Bottom of the lowest band, from local energies, in a hexagonal lattice with plane group p6

A particle in the infinite continuum has H = −∇² + V, where

V = 2.5 C₁ + 2.5 C₂ + 2 C₃
C₁ = cos 2x + cos 2y + cos(2x − 2y)
C₂ = cos(3x − y) + cos(2x − 3y) + cos(x + 2y)
C₃ = cos(3x − 2y) + cos(2x + y) + cos(x − 3y)

The coordinates are the phases bᵢ·r of the cell's reciprocal basis, so ∇² = ∂x² + ∂x∂y + ∂y², with energies in units of ħ²b₁²/2m. Reciprocal vectors G = (h, j) have integer entries, and |G|² = h² + hj + j². Bound the least energy E₀, which is measured from V's mean.

Bounds are rounded outwards (lower ones down, upper ones up). Percentages come from the printed numbers.

Term by term V ≥ −(2.5×3 + 2.5×3 + 2×3) = −21, and subdividing the cell proves V ≥ v = −10.6. To improve on E₀ ≥ −10.6, write H = (∇ + ∇S)†·(∇ + ∇S) + ε, with S real and periodic. Here ε = V + ∇²S − |∇S|² is the local energy of exp(−S). The first term is nonnegative and annihilates exp(−S), so min ε ≤ E₀ ≤ max ε (Barta).

Build S from C₁, C₂ and C₃. Each symmetrized wave C below has −∇²C = tC, so its coefficient in ∇Cᵢ·∇Cⱼ is that in CᵢCⱼ times (tᵢ + tⱼ − t)/2.

wave | t | size at most
C₁ | 4 | 3
C₂ | 7 | 3
C₃ | 7 | 3
C₄ = cos x + cos y + cos(x − y) | 1 | 3
C₅ = cos(2x − y) + cos(x − 2y) + cos(x + y) | 3 | 3
C₆ = cos 3x + cos 3y + cos(3x − 3y) | 9 | 3
C₇ = cos(4x − 2y) + cos(2x − 4y) + cos(2x + 2y) | 12 | 3
C₈ = cos(4x − y) + cos(3x − 4y) + cos(x + 3y) | 13 | 3
C₉ = cos(4x − 3y) + cos(3x + y) + cos(x − 4y) | 13 | 3
C₁₀ = cos 4x + cos 4y + cos(4x − 4y) | 16 | 3
C₁₁ = cos(5x − 2y) + cos(3x − 5y) + cos(2x + 3y) | 19 | 3
C₁₂ = cos(5x − 3y) + cos(3x + 2y) + cos(2x − 5y) | 19 | 3
C₁₃ = cos(5x − y) + cos(4x − 5y) + cos(x + 4y) | 21 | 3
C₁₄ = cos(5x − 4y) + cos(4x + y) + cos(x − 5y) | 21 | 3
C₁₅ = cos 5x + cos 5y + cos(5x − 5y) | 25 | 3
C₁₆ = cos(6x − 3y) + cos(3x − 6y) + cos(3x + 3y) | 27 | 3
C₁₇ = cos(6x − 2y) + cos(4x − 6y) + cos(2x + 4y) | 28 | 3
C₁₈ = cos(6x − 4y) + cos(4x + 2y) + cos(2x − 6y) | 28 | 3

C₁² = 3/2 + C₁ + C₇ + (1/2) C₁₀, so |∇C₁|² = 6 + 2 C₁ − 2 C₇ − 2 C₁₀
C₁C₂ = (1/2) C₄ + (1/2) C₅ + (1/2) C₆ + (1/2) C₉ + (1/2) C₁₂ + (1/2) C₁₃, so ∇C₁·∇C₂ = (5/2) C₄ + 2 C₅ + (1/2) C₆ − (1/2) C₉ − 2 C₁₂ − (5/2) C₁₃
C₁C₃ = (1/2) C₄ + (1/2) C₅ + (1/2) C₆ + (1/2) C₈ + (1/2) C₁₁ + (1/2) C₁₄, so ∇C₁·∇C₃ = (5/2) C₄ + 2 C₅ + (1/2) C₆ − (1/2) C₈ − 2 C₁₁ − (5/2) C₁₄
C₂² = 3/2 + C₂ + C₁₄ + (1/2) C₁₇, so |∇C₂|² = 21/2 + (7/2) C₂ − (7/2) C₁₄ − (7/2) C₁₇
C₂C₃ = (1/2) C₄ + (1/2) C₅ + (1/2) C₇ + (1/2) C₁₀ + (1/2) C₁₅ + (1/2) C₁₆, so ∇C₂·∇C₃ = (13/4) C₄ + (11/4) C₅ + (1/2) C₇ − (1/2) C₁₀ − (11/4) C₁₅ − (13/4) C₁₆
C₃² = 3/2 + C₃ + C₁₃ + (1/2) C₁₈, so |∇C₃|² = 21/2 + (7/2) C₃ − (7/2) C₁₃ − (7/2) C₁₈

For S = s₁C₁ + s₂C₂ + s₃C₃, ε has mean −6 s₁² − 10.5 s₂² − 10.5 s₃², and its terms include C₁ times 2.5 − 4 s₁ − 2 s₁², C₂ times 2.5 − 7 s₂ − 3.5 s₂² and C₃ times 2 − 7 s₃ − 3.5 s₃².

The coefficients 0.625, 5/14 and 2/7 would make ∇²S cancel V. Tuned for a term-by-term estimate, S = 0.31 C₂ gives
ε = −1.00905 + 2.5 C₁ − 0.00635 C₂ + 2 C₃ + 0.33635 C₁₄ + 0.33635 C₁₇.
The waves add up to at most 15.538 in size, so E₀ ≥ −16.55, which is no better than v.

Tuned for the true minimum, S = 0.25 C₁ + 0.21 C₂ + 0.18 C₃ gives
ε = −1.17825 + 1.375 C₁ + 0.87565 C₂ + 0.6266 C₃ − 0.7332 C₄ − 0.5979 C₅ − 0.0975 C₆ + 0.0872 C₇ + 0.045 C₈ + 0.0525 C₉ + 0.1628 C₁₀ + 0.18 C₁₁ + 0.21 C₁₂ + 0.3759 C₁₃ + 0.37935 C₁₄ + 0.2079 C₁₅ + 0.2457 C₁₆ + 0.15435 C₁₇ + 0.1134 C₁₈.
Subdivision proves −4.99 ≤ ε ≤ 9.9 everywhere.

Since min ε is concave in S, it can be maximized numerically, and then proved by subdivision. The listed waves join S in order of their terms' sizes in the last ε above. The shortfall is measured from the upper end of −3.5182 ≤ E₀ ≤ −3.5181, which Ritz's method and a Schur complement give in 453 fully symmetric functions (the ground state is positive, so it has that symmetry).

waves in S | rounded coefficients of C₁, C₂, C₃ | E₀ ≥ | relative shortfall | time
C₁, C₂ and C₃ | 0.24, 0.21, 0.19 | −4.98 | 42% | 73 ms
+ C₄, C₅ | 0.33, 0.18, 0.16 | −4.30 | 22% | 52 ms
+ C₁₃, C₁₄, C₁₆ | 0.31, 0.21, 0.19 | −4.14 | 18% | 0.1 s
+ C₁₀, C₁₁, C₁₂, C₁₅, C₁₇ | 0.30, 0.23, 0.19 | −3.84 | 9.1% | 0.5 s
+ C₆, C₇, C₈, C₉, C₁₈ | 0.45, 0.22, 0.19 | −3.66 | 4.0% | 0.7 s
+ 18 more from the previous row's ε | 0.45, 0.24, 0.20 | −3.561 | 1.2% | 4.4 s

The dual of the first row minimizes the energy over densities subject only to the uncertainty relation ⟨−∇²⟩ ≥ 4 ⟨C₁⟩²/⟨6 + 2 C₁ − 2 C₇ − 2 C₁₀⟩ and those for other mixtures of C₁, C₂ and C₃. These means are uncertified:

mean of | relaxed density | ground state
C₁ | −1.0 | −1.0
C₂ | −0.97 | −0.84
C₃ | −0.96 | −0.83
−∇² | 1.8 | 2.8

Second-order perturbation theory gives −2.5²×(3/2)/4 − 2.5²×(3/2)/7 − 2²×(3/2)/7 ≈ −4.540, which is provably too low, by about 29% of |E₀|.